Moment hierarchy for a compass–Heisenberg-type model on the rhombohedral lattice, K = (−1, −1), J = 0.5

Spins 1/2 with Pauli matrices σ = (X, Y, Z) sit on the infinite rhombohedral lattice (triangular layers in ABC stacking). Its 3D cell has two sites (A1, A2), and A1(1,0,0) is A1 shifted by (1,0,0) cells. Each cell's twelve bonds form two symmetry classes:
class 1, K₁ = −1: x-bonds A1–A1(1,0,0), A1–A1(0,1,0), A1–A1(1,−1,0); y-bonds A2–A2(1,0,0), A2–A2(0,1,0), A2–A2(1,−1,0) (in a layer, making sheets)
class 2, K₂ = −1: z-bonds A1–A2, A1–A2(0,1,0), A1–A2(0,0,−1), A1–A2(−1,1,0), A1–A2(−1,0,−1), A1–A2(−1,1,−1) (between layers, making a connected net)
H = Σ K σᵞᵢσᵞⱼ + J Σ σᵢ·σⱼ counts each bond once, with J = 0.5. Here γ is the bond's own axis. Bound the ground-state energy per site, e.

Bounds and proved ranges are rounded outwards (lower ends down, upper ends up). Gaps and percentages come from the printed numbers.

Let k₁, k₂ be the means of ⟨σᵞσᵞ⟩ over each class and c₁, c₂ those of ⟨σ·σ⟩ over each class. Then e = −3k₁ − 3k₂ + 1.5 c₁ + 1.5 c₂. A symmetry that permutes the bonds' axes permutes X, Y and Z with them, by a rotation that includes time reversal if the permutation is odd. One bond is diagonal in Bell states, with levels −0.5, 1.5, −0.5, −0.5. Term by term, e ≥ −6 × 0.5 = −3.0000.

Any state bounds e from above. These repeat a unit along the given cell vectors, perhaps with commuting or disjoint gates on top, so that interval arithmetic can evaluate them on the infinite lattice.
optimized unit | repeated by | e ≤
two unentangled spins | (1,0,0) (0,1,0) (0,0,1) | −2.1213
two spins with 12 commuting gates exp(−iθSᶻSᶻ), one a bond, in local axes | (1,0,0) (0,1,0) (0,0,1) | −2.1270
one 16-site cluster | (2,−1,1) (1,2,0) (1,−1,−1) | −2.1247
one 16-site cluster joined by four 4-site gates | (2,−1,1) (1,2,0) (1,−1,−1) | −2.1261

The matrix ⟨P†Q⟩ over any list of operators is positive semidefinite in every state. A ground state averaged over symmetries keeps its energy, so entries can be equated under translations and 24 point operations, and many vanish or coincide by spin symmetries and time reversal. Optimizing over the remaining entries, or moments, is a semidefinite program, whose dual certificate is verified in interval arithmetic. The list is centred on A1, with 1 included, and reach is the sum of an operator's sites' distances from the centre, in bonds. For example, with A1, A1(1,0,0), A2, A1(−1,0,0) as sites 0 to 3, the matrix's real part includes
P \ Q | X₀ | X₁ | X₂ | iZ₀Y₂ | iZ₀Y₃
X₀ | 1 | k₁ | ⟨X₀X₂⟩ | ⟨X₀X₂⟩ | ⟨Y₀Y₃⟩
X₁ | k₁ | 1 | ⟨X₁X₂⟩ | 0 | 0
X₂ | ⟨X₀X₂⟩ | ⟨X₁X₂⟩ | 1 | −k₂ | 0
iZ₀Y₂ | ⟨X₀X₂⟩ | 0 | −k₂ | 1 | ⟨X₁X₂⟩
iZ₀Y₃ | ⟨Y₀Y₃⟩ | 0 | 0 | ⟨X₁X₂⟩ | 1

rung | operators added (how many) | moments | e ≥ | relative gap to −2.1270 | uncertified k₁, k₂, c₁, c₂ | seconds
1 | X, Y, Z to reach 1 (39); H's own bond strings to reach 1 (36) | 21 | −2.2034 | 3.6% | 0.83, 0.08, 0.94, −0.59 | <0.1
2 | X, Y, Z to reach 3 (441); H's own bond strings to reach 2 (108) | 529 | −2.1634 | 1.7% | 0.84, 0.04, 0.97, −0.65 | 1
3 | other Pauli strings on bonds to reach 2 (216) | 841 | −2.1457 | 0.88% | 0.84, 0.03, 0.97, −0.66 | 2
4 | other Pauli strings on bonds to reach 3 (720) | 2345 | −2.1447 | 0.83% | 0.84, 0.03, 0.97, −0.66 | 16

Starting from rung 3's −2.1457, each group of operators is either dropped or extended by one shell, and the extensions' gains were used to choose rung 4:
operators | e ≥ if dropped | next reach (how many) | moments | e ≥ if extended
X, Y, Z | −2.1634 | not run | – | –
H's own bond strings | −2.1457 | 3 (360) | 1973 | −2.1457
other Pauli strings on bonds | −2.1634 | 3 (720) | 2345 | −2.1447
Of the extensions that were run, that of other Pauli strings on bonds gains most, 0.001 or 5.3% of that rung's gap.

Rung 4 raises the −3.0000 found by hand to −2.1447, with a separate certificate that isn't printed. So −2.1447 ≤ e ≤ −2.1270, which is 0.0057 to 0.0234 below the unentangled state's −2.1213. Diagonalizing 14 sites with periods (2,0,1) (1,−2,−1) (0,1,−1) gives an uncertified −2.1270. Minimizing and maximizing a mean under rung 3 and e ≤ −2.1270 bounds it too.
symmetry-averaged mean | rung 4, uncertified | best trial state | proved range
k₁ | 0.840 | 0.854 | 0.769 to 0.892
k₂ | 0.031 | 0.013 | −0.027 to 0.094
c₁ | 0.975 | 0.999 | not run
c₂ | −0.662 | −0.684 | −0.819 to −0.495

At other values of J, rung 3 and a state with commuting gates, its repeating unit and angles chosen afresh for each row, give these bounds, beside the rung's uncertified means:
J | e ≥ | e ≤ | relative gap | k₁ | k₂ | c₁ | c₂
−0.1 | −3.7807 | −3.7254 | 1.5% | 0.20 | 0.87 | 0.98 | 0.88
0.1 | −2.8731 | −2.8344 | 1.4% | 0.90 | 0.16 | 0.97 | −0.005
0.3 | −2.4241 | −2.3935 | 1.3% | 0.90 | 0.08 | 0.97 | −0.40
0.7 | −2.0897 | −2.0042 | 4.3% | 0.70 | −0.05 | 0.83 | −0.90
0.9 | −2.2694 | −1.9929 | 14% | 0.19 | −0.09 | 0.03 | −0.76
1.3 | −3.4858 | −2.7420 | 27% | −0.13 | −0.12 | −0.49 | −0.59